Pairing of 12 active spin-½ fermions in momentum shells of a periodic square: quasi-spin bounds

Above five frozen levels, the model keeps five levels at ε = 0, 1, 2, 5, 8 (in model units), with room for 4, 4, 8, 8, 4 time-reversed pairs. Of the 12 spin-½ fermions, one in level 1 and one in level 4 stay unpaired (seniority 2), and their fixed energy 5 is left out. With p_j pairs in level j, and S₊ = Σ S_j₊ creating a pair in any state,
H = 2 p₂ + 4 p₃ + 10 p₄ + 16 p₅ − G S₊S₋, G = 0.3.
Bound the lowest energy E in this sector.

Bounds are rounded outwards (lower ones down, upper ones up), and the terms that go into them to the safe side. Gaps come from the printed numbers, unless stated otherwise.

Blocking leaves Ω = 3, 4, 8, 7, 4 places for 5 pairs. The levels are quasi-spins 3/2, 2, 4, 7/2, 2, with S_j₊S_j₋ = p_j(Ω_j − p_j + 1). The Fermi sea p = (3, 2, 0, 0, 0) gives E ≤ 4 − 0.3·(3·1 + 2·3) = 1.3. The total quasi-spin is ≤ 13, so its Casimir gives S₊S₋ ≤ 5·22 = 110 and E ≥ 4 − 0.3·110 = −29. The state φ that attains 110 fills each level to 5/26, and has energy (5/26)·174 − 33 ≤ 0.47.

Schur complement. The state φ draws 5 of 26 places without replacement, so its energy variance is (5·21/25)·[1868/26 − (174/26)²] ≤ 113.649. Orthogonal to φ the quasi-spin is ≤ 12, so S₊S₋ ≤ 4·21 and H ≥ 4 − 0.3·84 = −21.2. With φ's energy rounded down, the lower root of (0.461 − E)(−21.2 − E) = 113.649 gives E ≥ −25.57.

Cooper pairs as bosons. Since p_j ≥ S_j₊S_j₋/Ω_j, Cauchy–Schwarz shows that each pair has at least the energy z, for any z < 0 with G Σ Ω_j/(2ε_j − z) ≤ 1. At z = −3.574 that sum is 0.3·(3/3.574 + 4/5.574 + 8/7.574 + 7/13.574 + 4/19.574) < 1, so E ≥ 5·(−3.574) ≥ −17.87.

Two-level pieces. Write H as a sum of four pieces, each with one step of the spectrum and a share of G, so that E is at least the sum of their minima. With q pairs above level k, a piece is tridiagonal in q, for two quasi-spins that Perron–Frobenius makes maximal.
k | piece | quasi-spins | q | lowest ≥
1 | 2 q − 0.069 S₊S₋ | 3/2, 23/2 | 2 to 5 | −0.239
2 | 2 q − 0.081 S₊S₋ | 7/2, 19/2 | 0 to 5 | −3.546
3 | 6 q − 0.147 S₊S₋ | 15/2, 11/2 | 0 to 5 | −10.285
4 | 6 q − 0.003 S₊S₋ | 11, 2 | 0 to 4 | −0.271
Piece 1 has diagonal (0.757, 1.377, 2.273, 3.445) and off-diagonal −0.069·(√189, √320, √285). Shifted by 0.239, its pivots are 0.996, 0.713, 0.374, 0.055 > 0.
Piece 2 has diagonal (−1.215, −0.835, −0.131, 0.897, 2.249, 3.925) and off-diagonal −0.081·(√285, 24, √765, √768, √525). Shifted by 3.546, its pivots are 2.33, 1.91, 1.44, 0.946, 0.467, 0.096 > 0.
Piece 4 has diagonal (−0.27, 5.76, 11.802, 17.856, 23.922) and off-diagonal −0.003·(√360, √456, √360, √168). Shifted by 0.271, its pivots are 0.00100, 2.79, 12.1, 18.1, 24 > 0.
Summing all four, E ≥ −14.35.

Barta. No off-diagonal element of H is positive, so E is at least the least local energy Hψ/ψ of any ψ > 0. With the amplitude Π x_j^p_j on each placement of the 5 pairs, Hψ/ψ = Σ 2ε_j p_j − G[5 + (Σ p_j/x_j)(Σ (Ω_j − p_j) x_j)]. For x = 1, 0.652, 0.481, 0.268, 0.185, the five lowest of the 119 fillings p and the highest are
(0, 0, 0, 1, 4): 74 − 0.3·(5 + 25.353·11.064) ≥ −11.66
(0, 0, 5, 0, 0): 20 − 0.3·(5 + 10.396·9.667) ≥ −11.65
(3, 2, 0, 0, 0): 4 − 0.3·(5 + 6.0675·7.768) ≥ −11.64
(0, 4, 1, 0, 0): 12 − 0.3·(5 + 8.214·8.983) ≥ −11.64
(1, 4, 0, 0, 0): 8 − 0.3·(5 + 7.135·8.464) ≥ −11.62
(2, 0, 0, 0, 3): 48 − 0.3·(5 + 18.2163·9.517) ≥ −5.51
So E ≥ −11.66.

The projected BCS state (S₁₊ + 0.69 S₂₊ + 0.5 S₃₊ + 0.25 S₄₊ + 0.17 S₅₊)⁵|blocked⟩/5! has a squared norm of about 82.1, the t⁵ coefficient of (1 + t)³ (1 + 0.4761 t)⁴ (1 + 0.25 t)⁸ (1 + 0.0625 t)⁷ (1 + 0.0289 t)⁴. It has ⟨p⟩ ≈ 1.57, 1.32, 1.60, 0.396, 0.107 and, from unrounded values, Σ 2ε_j⟨p_j⟩ ≤ 14.72721 and ⟨S₊S₋⟩ ≥ 84.08484, so E ≤ 14.72721 − 0.3·84.08484 ≤ −10.4982. Barta's least and greatest local energies Hψ/ψ for a converged ψ > 0 (119 components, 20 ms) give −10.5075 ≤ E ≤ −10.5074, with ⟨p⟩ ≈ 1.58, 1.33, 1.59, 0.404, 0.102. That upper bound is a gain of 11.8074 on the sea, of which this projected state misses 0.078%.

The column G = 0.3 gives the gap from each lower bound above to −10.5074, as a share of that gain. The other two use their own gains, and retuned, unrounded bounds.
method | G = 0.075 | G = 0.3 | G = 1.2 | time
Casimir | 1654% | 157% | 27% | <1 ms
Schur | 2047% | 128% | 6.7% | <1 ms
bosons | 98% | 62% | 19% | 0.1 s
two-level pieces | 362% | 33% | 2.2% | 90 ms
Barta | 131% | 9.8% | 0.54% | 90 ms